A one-dimensional mixture of three Bose gases with contact repulsion

Spinless particles fill an infinite line, with ħ = 1, total density 1 and pair potentials λc δ(x − x′). We bound the ground-state energy per particle, E, at λ = 0.02, 0.1, 1 and 2.

Species | Density | Mass | c with A | c with B | c with C
A (boson) | 0.1 | 1 | 4 | 1 | 1
B (boson) | 0.5 | 5 | 1 | 6 | 6
C (boson) | 0.4 | 2 | 1 | 6 | 4

Bounds on E and e(γ) are rounded outwards (lower ones down, upper ones up). Gaps come from the printed numbers.

A Lieb–Liniger gas of density n, inverse mass μ and coupling g has the energy density μn³e(γ)/2, with γ = g/(μn). Here e rises from γ at weak coupling to π²/3, and is enclosed from its integral equation, at the unrounded γ. The lowest state of any symmetry is bosonic, so this is a lower bound for any set of species that share μ and g. Split H into such pieces, where the μ's of those that hold a species add to at most its 1/mass, and the g's of those that hold a pair to at most its λc. The pieces' energies add to a lower bound.

λ | Piece | n | μ | g | γ | e(γ) ≥ | Energy
0.02 | ABC | 1 | 0.045 | 0.02 | 0.444 | 0.3313 | 0.00745
0.02 | BC | 0.9 | 0.12 | 0.06 | 0.556 | 0.3995 | 0.01747
0.02 | A | 0.1 | 0.955 | 0.06 | 0.628 | 0.4421 | 0.00021
0.02 | B | 0.5 | 0.035 | 0.04 | 2.29 | 1.145 | 0.00250
So E ≥ 0.0276. Unused coupling: BC 0.04.
0.1 | ABC | 1 | 0.053 | 0.1 | 1.89 | 1.010 | 0.02677
0.1 | BC | 0.9 | 0.134 | 0.3 | 2.49 | 1.207 | 0.05895
0.1 | A | 0.1 | 0.947 | 0.3 | 3.17 | 1.395 | 0.00066
0.1 | B | 0.5 | 0.013 | 0.2 | 30.8 | 2.902 | 0.00236
So E ≥ 0.0887. Unused coupling: BC 0.2.
1 | ABC | 1 | 0.095 | 1 | 10.5 | 2.3466 | 0.1115
1 | BC | 0.9 | 0.105 | 2.1 | 22.2 | 2.7730 | 0.1061
1 | A | 0.1 | 0.905 | 3 | 33.1 | 2.9275 | 0.0013
1 | C | 0.4 | 0.3 | 0.9 | 7.50 | 2.0965 | 0.0201
So E ≥ 0.239. Unused coupling: BB 2.9, BC 2.9.
2 | ABC | 1 | 0.13 | 2 | 15.4 | 2.586 | 0.1681
2 | BC | 0.9 | 0.07 | 3.5 | 55.6 | 3.065 | 0.0782
2 | A | 0.1 | 0.87 | 6 | 69.0 | 3.107 | 0.0014
2 | C | 0.4 | 0.3 | 2.5 | 20.8 | 2.743 | 0.0263
So E ≥ 0.274. Unused coupling: BB 6.5, BC 6.5.

From above, a group of species shares one Lieb–Liniger wavefunction, with μ averaged over its particles and g over its pairs. Groups that overlap are independent, and add the mean field λc n n′ for each two of their species. Separate domains divide the line; n is then the density inside one, and its energy is weighted by its share.

λ | Group | Domain (share) | n | μ | g | γ | e(γ) ≤ | Energy
0.02 | A | 1 (0.6) | 1/6 | 1 | 0.08 | 0.480 | 0.3537 | 0.00049
0.02 | B | 1 (0.6) | 5/6 | 0.2 | 0.12 | 0.720 | 0.4939 | 0.01715
0.02 | C | 2 (0.4) | 1 | 0.5 | 0.08 | 0.160 | 0.1345 | 0.01345
Mean field adds 0.00167, so E ≤ 0.0328.
0.1 | A | 1 (0.59) | 10/59 | 1 | 0.4 | 2.36 | 1.1691 | 0.00168
0.1 | B | 1 (0.59) | 50/59 | 0.2 | 0.6 | 3.54 | 1.4847 | 0.05331
0.1 | C | 2 (0.41) | 40/41 | 0.5 | 0.4 | 0.820 | 0.54773 | 0.05213
Mean field adds 0.00847, so E ≤ 0.1156.
1 | A | 1 (0.52) | 5/26 | 1 | 4 | 20.8 | 2.743 | 0.0051
1 | C | 1 (0.52) | 10/13 | 0.5 | 4 | 10.4 | 2.339 | 0.1384
1 | B | 2 (0.48) | 25/24 | 0.2 | 6 | 28.8 | 2.879 | 0.1562
Mean field adds 0.0769, so E ≤ 0.377.
2 | AC | 1 (0.55) | 10/11 | 0.6 | 6.08 | 11.1 | 2.386 | 0.2958
2 | B | 2 (0.45) | 10/9 | 0.2 | 12 | 54.0 | 3.060 | 0.1889
So E ≤ 0.485.

Method | λ = 0.02 | λ = 0.1 | λ = 1 | λ = 2
E ≥, pieces of one species (0.09 s per λ) | 0.0142 | 0.0415 | 0.083 | 0.089
E ≥, pieces of up to two species (0.06 s) | 0.0268 | 0.0843 | 0.230 | 0.261
E ≥, pieces of up to three species (0.07 s) | 0.0276 | 0.0887 | 0.239 | 0.274
E ≤, all independent | 0.0401 | 0.1706 | 1.374 | 2.670
E ≤, one group | 0.0385 | 0.1458 | 0.486 | 0.561
E ≤, all apart | 0.0381 | 0.1363 | 0.427 | 0.496
E ≤, best grouping | 0.0328 | 0.1156 | 0.377 | 0.485
best gap/upper bound | 16% | 23% | 37% | 44%